Free energy of the spin-½ XYZ model on the deltoidal trihexagonal lattice with two types of bond at T = 8

The infinite deltoidal trihexagonal lattice has sites A to F in each cell (x,y). With a bare letter meaning cell 0, the bonds of type 1 are the translates of A–B, A–C, A–F(0,−1), B–D(−1,0), C–D and D–F; those of type 2 are the translates of B–E, B–E(0,−1), C–E, C–E(1,−1), E–F and E–F(−1,0). Each site has Pauli matrices X, Y, Z, and H is the sum of XᵢXⱼ + 2 YᵢYⱼ + 3 ZᵢZⱼ over bonds of type 1 and (1/4) XᵢXⱼ + (1/2) YᵢYⱼ + (3/4) ZᵢZⱼ over bonds of type 2. Bound f = −T ln tr e^(−H/T) per site.

Bounds are rounded outwards (lower ones down, upper ones up). Gaps and their scale Δ come from the printed numbers, and Δ is rounded up.

Cover the lattice with copies of a tile of N sites. The product of their Gibbs states gives Nf ≤ −T ln tr e^(−H_tile/T) + ⟨cut bonds⟩ (Gibbs–Bogoliubov). For a lower bound, put bonds related by H's symmetries in one class, and divide each coupling in the tile by the share of its class that the tiles keep. H is then the mean of that tiling's symmetric images, and as f is concave in H, Nf is at least the scaled tile's free energy.

The tile 1 = A, 2 = B, 3 = C, 4 = D, 5 = E, 6 = F has the trace e^(2.31) + e^(2.12) + e^(1.89) + e^(1.75) + e^(1.27) + … ≈ 103.532, and the cut bonds average zero, so f ≤ −6.1865. Scaling 1–2, 1–3, 3–4, 4–6 by 3/2 and 2–5, 3–5, 5–6 by 2 makes the trace e^(3.62) + e^(3.28) + e^(2.82) + e^(2.53) + e^(1.94) + … ≈ 193.356, so f ≥ −7.0194.

Now order the sites by y, then x, then letter. Give each a shield, a few earlier sites, and let h be its bonds to earlier sites. By strong subadditivity, f is at least the mean over sites of ⟨h⟩ − T[S(site and shield) − S(shield)]. Each term alone is at least −T ln λmax(R), where R is e^(−h/T) traced over the site.
A has the earlier neighbour F(0,−1), and R = 2.251. Its shield then grows by D(−1,0), E(1,−1), E(0,−1).
B has the earlier neighbours A, D(−1,0), E(0,−1), and R has eigenvalues 2.014 (×2), 2.401 (×2), 2.677 (×2), 3.056 (×2). Its shield then grows by F(−1,0).
C has the earlier neighbours A, E(1,−1), and R has eigenvalues 2.145, 2.236, 2.318, 2.366. Its shield then grows by F(1,−1), F(−1,0).
D has the earlier neighbour C, and R = 2.251. Its shield then grows by F(1,−1), E(1,−1), E(2,−1).
E has the earlier neighbours C, B, F(−1,0), and R has eigenvalues 2.014 (×4), 2.043 (×2), 2.098 (×2). Its shield then grows by D.
F has the earlier neighbours E, D, and R has eigenvalues 2.145, 2.236, 2.318, 2.366. Its shield then grows by F(1,−1), E(2,−1).
So −(4/3) ln(2.251 × 3.056 × 2.366 × 2.251 × 2.098 × 2.366) gives f ≥ −6.94. The Markov entropy decomposition instead minimizes that mean over density matrices that agree wherever their images under H's symmetries overlap, with shields grown to k sites. Its gap to the best tiling's f ≤ −6.1865 is given relative to Δ = 0.999, the most that the best lower bound lets f lie below −T ln 2.
k | unknown averages | f ≥ | gap/Δ | time
1 | 48 | −6.7309 | 54% | 0.4 s
2 | 51 | −6.6186 | 43% | 0.3 s
3 | 147 | −6.5654 | 38% | 0.3 s
4 | 609 | −6.5440 | 36% | 1 s

These are some uncertified averages in the density matrices that attain those bounds, with a dash where none of them holds the sites.
average | k = 1 | k = 2 | k = 4
⟨XX⟩ on A, B | −0.196 | −0.190 | −0.198
⟨YY⟩ on A, B | −0.277 | −0.263 | −0.274
⟨ZZ⟩ on A, B | −0.443 | −0.406 | −0.383
⟨XX⟩ on B, E | −0.039 | −0.042 | −0.035
⟨YY⟩ on B, E | −0.086 | −0.092 | −0.067
⟨ZZ⟩ on B, E | −0.311 | −0.266 | −0.124
⟨ZZ⟩ on A, D(−1,0) | 0.659 | 0.224 | 0.141
⟨ZZ⟩ on F(0,−1), D(−1,0) | – | −0.278 | −0.080
⟨ZZ⟩ on A, E(0,−1) | 0.588 | 0.440 | 0.087

With translations as the only lattice symmetry, k = 3 gives −6.6147. For comparison, the high-temperature series −T ln 2 − (119/16)T⁻¹ − (195/32)T⁻² + (14749/512)T⁻³ is no bound. It is set beside the bounds on f here.
T | k = 3 ≥ | tiles ≤ | series
32 | −22.422 | −22.336 | −22.418
16 | −11.583 | −11.407 | −11.572
8 | −6.566 | −6.186 | −6.514
4 | −4.812 | −3.983 | −4.563
2 | −4.570 | −3.285 | −3.028